Seven quantum particles joined as a network of 9 bonds: bounds from springs

Seven distinguishable particles of mass 1 move in the three-dimensional continuum at zero total momentum. They are bonded along 12, 13, 16, 23, 24, 27, 35, 47, 67, and H = Σpᵢ²/2mᵢ + Σ_bonds v(r), with ħ = 1. Bound the ground-state energy E for v = √r and v = r^(3/2).

Bounds are rounded outwards (lower ones down, upper ones up), and the constants in their formulas in the safe direction. Percentages come from the printed numbers.

If the kinetic energy is at least Σap², with each p conjugate to its bond, then E is at least the sum of the lowest levels e(a) of ap² + v. The naive split divides each particle's 1/2m equally among its bonds. Any springs kr²/2 on the bonds give a split that wastes nothing: if their ground state has ⟨r²⟩ = (3/2)D on a bond, then a = kD²/2 and p = Σₗ⟨rₗ·r⟩pₗ/⟨r²⟩ (optimized Hall–Post). In the tables D, a and e are rounded down in turn, and sums count each bond of a row. For k = 1 the normal modes' z = ω² solve (z² − 6z + 7)(z⁴ − 12z³ + 48z² − 72z + 30) = 0, and are 0.666, 1.59, 2.26, 3.74, 4.41, 5.33, so Σω = ΣD ≈ 9.923.
bonds | naive a | D | a
12 | 1/6 + 1/8 = 7/24 | 1.001041 | 0.501041
13 | 1/6 + 1/6 = 1/3 | 1.069993 | 0.572442
16 | 1/6 + 1/4 = 5/12 | 1.146868 | 0.657653
23 | 1/8 + 1/6 = 7/24 | 1.042957 | 0.543879
24 | 1/8 + 1/4 = 3/8 | 1.081456 | 0.584773
27 | 1/8 + 1/6 = 7/24 | 0.999116 | 0.499116
35 | 1/6 + 1/2 = 2/3 | 1.324502 | 0.877152
47 | 1/4 + 1/6 = 5/12 | 1.107340 | 0.613100
67 | 1/4 + 1/6 = 5/12 | 1.149567 | 0.660752

For v = √r, scaling gives e(a) ≥ 1.83339 a^(1/5). The best springs obey k ∝ 1/D^(3/4), solved by iteration (0.06 s) and rounded.
bond | naive e | e at k = 1 | tuned k | D | a | e
12 | 1.432 | 1.59672 | 1 | 1.01763 | 0.51778 | 1.60725
13 | 1.471 | 1.63983 | 0.94 | 1.10417 | 0.57301 | 1.64016
16 | 1.538 | 1.68598 | 0.88 | 1.21207 | 0.64641 | 1.68018
23 | 1.432 | 1.62313 | 0.96 | 1.06993 | 0.54948 | 1.62646
24 | 1.506 | 1.64684 | 0.93 | 1.11802 | 0.58123 | 1.64484
27 | 1.432 | 1.59549 | 1 | 1.01957 | 0.51976 | 1.60847
35 | 1.690 | 1.78595 | 0.74 | 1.52652 | 0.86219 | 1.77981
47 | 1.538 | 1.66249 | 0.91 | 1.15269 | 0.60455 | 1.65783
67 | 1.538 | 1.68757 | 0.87 | 1.21905 | 0.64644 | 1.68019
Summing over bonds gives E ≥ 13.577 (naive), 14.92400 (k = 1) and 14.92519 (tuned k). Parabolas α + 0.199 kr²/2 that touch v lie above it, so envelope theory gives Σα + (3/2)Σω ≤ 9.470 + 14.172 × √0.199, and E ≤ 15.793. A Gaussian with variances sD has ⟨H⟩ ≤ 3.54294/s + 11.5032 s^(1/4), so E ≤ 14.992 at s = 1.18. Write it as exp(−ρ²/4s). Any function of this hyperradius ρ sees at most −0.787320∇² + 5.64371 √ρ in 18 dimensions, the operator that reproduces those terms, so E ≤ 14.978.
Thus 14.92519 ≤ E ≤ 14.978. Relative to the best upper bound, the three splits fall short by 9.4%, 0.36% and 0.35%, and the envelope misses by 5.4%. Tuning the springs closes 2% of the gap left at k = 1.

For v = r^(3/2), scaling gives e(a) ≥ 2.70809 a^(3/7). The best springs obey k ∝ 1/D^(1/4), solved by iteration (0.07 s) and rounded.
bond | naive e | e at k = 1 | tuned k | D | a | e
12 | 1.597 | 2.013897 | 1 | 1.006109 | 0.506127 | 2.022633
13 | 1.691 | 2.132228 | 0.98 | 1.080461 | 0.572024 | 2.131561
16 | 1.860 | 2.262881 | 0.96 | 1.167002 | 0.653708 | 2.257053
23 | 1.597 | 2.085964 | 0.99 | 1.050343 | 0.546094 | 2.089601
24 | 1.778 | 2.151793 | 0.98 | 1.091979 | 0.584284 | 2.151021
27 | 1.597 | 2.010577 | 1 | 1.005315 | 0.505329 | 2.021266
35 | 2.276 | 2.560157 | 0.92 | 1.377720 | 0.873131 | 2.555120
47 | 1.860 | 2.195862 | 0.97 | 1.121366 | 0.609868 | 2.190893
67 | 1.860 | 2.267444 | 0.96 | 1.169913 | 0.656974 | 2.261879
Summing over bonds gives E ≥ 16.116 (naive), 19.680803 (k = 1) and 19.681027 (tuned k). Parabolas α + 1.42 kr²/2 that touch v lie above it, so envelope theory gives Σα + (3/2)Σω ≤ 2.887 + 14.669 × √1.42, and E ≤ 20.368. A Gaussian with variances sD has ⟨H⟩ ≤ 3.66710/s + 21.0348 s^(3/4), so E ≤ 19.698 at s = 0.434. Functions of its hyperradius see at most −0.814912∇² + 2.43201 ρ^(3/2) in 18 dimensions, so E ≤ 19.694.
Thus 19.681027 ≤ E ≤ 19.694. Relative to the best upper bound, the three splits fall short by 18%, 0.067% and 0.066%, and the envelope misses by 3.4%. Tuning the springs closes 2% of the gap left at k = 1.